The magnetization curve of the spin-(½, 1, ½) Heisenberg trimerized chain

Each cell n ∈ ℤ has spins aₙ, bₙ and cₙ of lengths ½, 1 and ½ (ħ = 1), and

H = H₀ − h Sᶻ_total, with H₀ = Σₙ [aₙ·bₙ + bₙ·cₙ − 2 cₙ·aₙ₊₁].

Bound M, the ground state's Sᶻ per cell, for h ≥ 0.

Bounds on energies, M and h are rounded outwards (lower ones down, upper ones up). Widths come from the printed bounds.

Let e(h) be the ground-state energy per cell. At h = 0.6, the translates of

K = 0.26 a₁·b₁ + 0.74 a₂·b₂ + 0.74 b₁·c₁ + 0.26 b₂·c₂ − 2 c₁·a₂ − 0.24 aᶻ₁ − 0.36 aᶻ₂ − 0.3 bᶻ₁ − 0.3 bᶻ₂ − 0.36 cᶻ₁ − 0.24 cᶻ₂

add up to H. The lowest sectors of K begin at −1.720 for total Sᶻ = −1 (30 states), −2.254 for 0 (36), −2.2552 for 1 (30) and −2.146 for 2 (17). So e(0.6) ≥ −2.256.

Below, L ≤ e comes in the same way from clusters of up to eight spins, with the best added operator that cancels between translates. These are separate certificates, which are not printed, and L(0.6) = −2.2094 improves on the bound from K. A matrix-product state with ⟨H₀⟩ ≤ ε and magnetization m (both rounded safely) gives e ≤ U = ε − hm, rounded up. Reversing all spins shows that M ≥ 0 for h > 0. A ground state at h is a trial state at h′, so (h′ − h)M ≤ U(h) − L(h′), and the best h′ on each side gives the last column. A cluster certificate proves M = 2 for h > 2.001.

h | ε | m | U | L | proved M
0 | −2.2036 | 0 | −2.2036 | −2.2093 | within ±0.0097
0.2 | −2.2036 | 0 | −2.2036 | −2.2093 | 0 to 0.015
0.4 | −2.2036 | 0 | −2.2036 | −2.2093 | 0 to 0.029
0.6 | −2.1682 | 0.0594 | −2.2038 | −2.2094 | 0 to 0.35
0.8 | −1.9421 | 0.3891 | −2.2533 | −2.273 | 0.21 to 0.62
1 | −1.7144 | 0.6419 | −2.3563 | −2.377 | 0.41 to 0.85
1.2 | −1.3609 | 0.96 | −2.5129 | −2.525 | 0.67 to 1.03
1.4 | −1.3128 | 1 | −2.7128 | −2.724 | 0.93 to 1.06
1.6 | −1.1369 | 1.1113 | −2.9149 | −2.924 | 0.97 to 1.35
1.8 | −0.5733 | 1.4433 | −3.1712 | −3.183 | 1.23 to 1.65
2 | 0.50001 | 2 | −3.49999 | −3.50001 | 1.58 to 2
2.2 | 0.5 | 2 | −3.9 | −3.9 | 2

The trial energy −2.2036 exceeds L(0.6) by at most 0.0058, so M ≤ 0.0058/(0.6 − h) below 0.6. For 0 < h ≤ 0.3, this keeps M within 0 to 0.020. The trial state at h = 0 has, averaged over n, ⟨aₙ·bₙ⟩ = −0.934, ⟨bₙ·cₙ⟩ = −0.934 and ⟨cₙ·aₙ₊₁⟩ = 0.168.

At h = 0.2, the rows 0 and 0.6 give (−2.2093 + 2.2036)/0.2 ≤ M ≤ (−2.2036 + 2.2094)/0.4. That interval depends on the cluster (a run of sites in the order a₁, b₁, c₁, a₂, …) as follows. The row a₁…c₂ beats the −2.256 of K on the same cluster, because K has only simple weights and no other added operator.

best of up to three clusters of each length, by the sum of both L | L(0) | L(0.6) | M(0.2) | width, as a part of saturation | time
a₁…a₂ | −2.302 | −2.346 | 0 to 0.36 | 18% | 0.05 s
a₁…b₂ | −2.235 | −2.267 | 0 to 0.16 | 8.0% | 0.1 s
a₁…c₂ | −2.235 | −2.242 | 0 to 0.096 | 4.8% | 0.2 s
b₁…b₃ | −2.2109 | −2.218 | 0 to 0.036 | 1.8% | 0.7 s
first table (up to 8 spins) | −2.2093 | −2.2094 | 0 to 0.015 | 0.75% | 4 s

The rounded table can't prove an exactly flat plateau, but it limits how wide one can be. A state of magnetization M has ⟨H₀⟩ ≥ L + hM for every row of the first table. To be a ground state it must lie at or below every trial energy, which is possible only between the fields listed here for chosen values of M.

M | ⟨H₀⟩ ≥ | lowest h | highest h
0 | −2.2093 | 0 | (−1.9421 + 2.2093)/0.3891 ≤ 0.69
1 | −1.324 | (−1.324 + 1.7144)/(1 − 0.6419) ≥ 1.09 | (−1.1369 + 1.324)/(1.1113 − 1) ≤ 1.69